Is there a gap in a qutrit chain with the moves 01 ↔ 21 and 02 ↔ 10?

Each site of an infinite chain has the states |0⟩, |1⟩, |2⟩, and H = Σhᵢ, where hᵢ acts on 2 consecutive sites as P₁ + P₂, with orthogonal projectors on
P₁: 3|01⟩ − |21⟩
P₂: 3|02⟩ − |10⟩
Bound Δ, the infimum of the positive spectrum over all finite defects and domain walls between zero-energy states.

All bounds are rounded outwards (lower ones down, upper ones up). The percentage width comes from the printed bounds.

Up to period 3, the repeating patterns on which no term acts are 0, 1 and 2.

Upper bounds. H maps a finite defect in such patterns only to other shapes and positions of it, and any positive level among these is at least Δ (z is the Bloch phase per step, tried at ±1). A search of hundreds of defects for low levels gave these examples:
- …222 111… and …222 0 111… form a closed class, which stays in place. On it 10H = [[1,−3], [−3,9]]. Here there is 1 zero mode, and the next level is 1.
- …222 1 000…, …222 01 000…, …222 02 000… and …222 002 000… form a closed class, which stays in place. On it 10H = [[2,−3,−3,0], [−3,10,0,−3], [−3,0,9,0], [0,−3,0,9]]. Here there is 1 zero mode, and the next level is (10 − √10)/10 ≤ 0.6838.
- …111 0 222… only hops, in steps of 1. On it 10H = 10 − 3z − 3z⁻¹. At z = 1 this is 2/5.

On 3 sites, h₁+h₂ splits the strings on which it acts into connected classes:
001 021 101 121: [[9,−3,0,0], [−3,10,−3,0], [0,−3,10,−3], [0,0,−3,1]]/10, characteristic polynomial x(x − 1)(50x² − 100x + 41), eigenvalues 0, (10 − 3√2)/10, 1, (10 + 3√2)/10
002 010 202 210: [[9,−3,0,0], [−3,10,0,−3], [0,0,9,−3], [0,−3,−3,2]]/10, characteristic polynomial x(x − 1)(10x² − 20x + 9), eigenvalues 0, (10 − √10)/10, 1, (10 + √10)/10
011 211 (and 3 more with this spectrum): [[9,−3], [−3,1]]/10, eigenvalues 0, 1
022 102 110: [[9,−3,0], [−3,10,−3], [0,−3,1]]/10, eigenvalues 0, 7/10, 13/10

A short certificate, checked exactly, is M = {h₁,h₂} + ΣᵢΣ_P aᵢ(P) Pᵢ ≥ 0, where h = ΣP:
projector | a₁, a₂ | 1 − Σa
P₁ | 0.32, 0.43 | 0.25
P₂ | 0.43, 0.32 | 0.25
The anticommutators have total weight 1 at distance 1, as in H², and farther terms commute and have products ≥ 0. So the translates of M add up to at most H² − 0.25H, and Δ ≥ 0.25. On each class of connected states on which a term acts, M is
001 021 101 121: [[387,−399,90,0], [−399,610,−429,90], [90,−429,610,−159], [0,90,−159,43]]/1000, eigenvalues 0, 0.00330, 43/100, 1.22
002 010 202 210: [[144,−183,0,45], [−183,250,45,−78], [0,45,144,−63], [45,−78,−63,42]]/500, characteristic polynomial x(25x − 8)(12500x² − 10500x + 27), eigenvalues 0, 0.00258, 8/25, 0.837
011 211 (and 1 more with this spectrum): [[36,−12], [−12,4]]/125, eigenvalues 0, 8/25
020 100 (and 1 more with this spectrum): [[387,−129], [−129,43]]/1000, eigenvalues 0, 43/100
022 102 110: [[387,−399,90], [−399,511,−126], [90,−126,32]]/1000, eigenvalues 0, 0.0492, 0.881

Lower bounds. Let εₘ be the least nonzero level of m consecutive terms with open ends. Terms more than 1 apart commute, so their products are ≥ 0, and ‖h‖ ≤ 1. Squaring the block and adding its translates, as Knabe did, then gives Δ ≥ (mεₘ − 1)/(m − 1). Gosset and Mozgunov's weights j(m + 1 − j) on the terms give (ε₇ − 1/12) at m = 7. More flexibly, a semidefinite program makes Σᵢⱼhᵢhⱼ/(m − |i − j|) − γΣhᵢ/m + Y⊗1 − 1⊗Y ≥ 0 on the block, where Y acts on the excited states of m − 1 terms, within each class of strings that they connect. Over all translates Y cancels and only distant products are missing, so H² ≥ γH and Δ ≥ γ.
m | largest matrix | εₘ ≥ | in the class of | Knabe | Gosset–Mozgunov | unknowns in Y | γ | seconds
2 | 4 | 0.5757 | 001 | 0.1514 | 0.1514 | 2 | 0.259 | 0.03
3 | 8 | 0.4920 | 0201 | 0.238 | 4/15 | 19 | 0.385 | 0.09
4 | 16 | 0.4436 | 02002 | 0.258 | 0.29 | 128 | 0.3969 | 0.3
5 | 32 | 0.4229 | 022002 | 0.278 | 0.306 | 758 | 0.3972 | 0.9
6 | 64 | 0.4129 | 0222002 | 0.295 | 0.317 | 4234 | 0.3972 | 24
7 | 128 | 0.4075 | 02222002 | 0.308 | 0.324 | – | not run | 0.5

What mattered at m = 5. Each version of that inequality is limited by a worst block state (uncertified), whose products at distance 0, 1, … add up to about the best γ, in units of its energy. With Y = 0 it has 5, 17, 37, 33, 8% of its energy on successive terms, whereas Y forces equal shares.
version | % of its energy in the leading parts of h | products by distance | γ
Y = 0 | P₂: 67, P₁: 33 | 1.000, −0.728, 0.009, 0.0003, ≈0 | 0.281
no products beyond distance 1 | P₁: 51, P₂: 49 | 1.000, −0.629 | 0.370
full | P₂: 87, P₁: 13 | 1.000, −0.606, 0.003, 0.0001, ≈0 | 0.3972

So 0.3972 ≤ Δ ≤ 2/5, a width of 0.70% of the upper bound.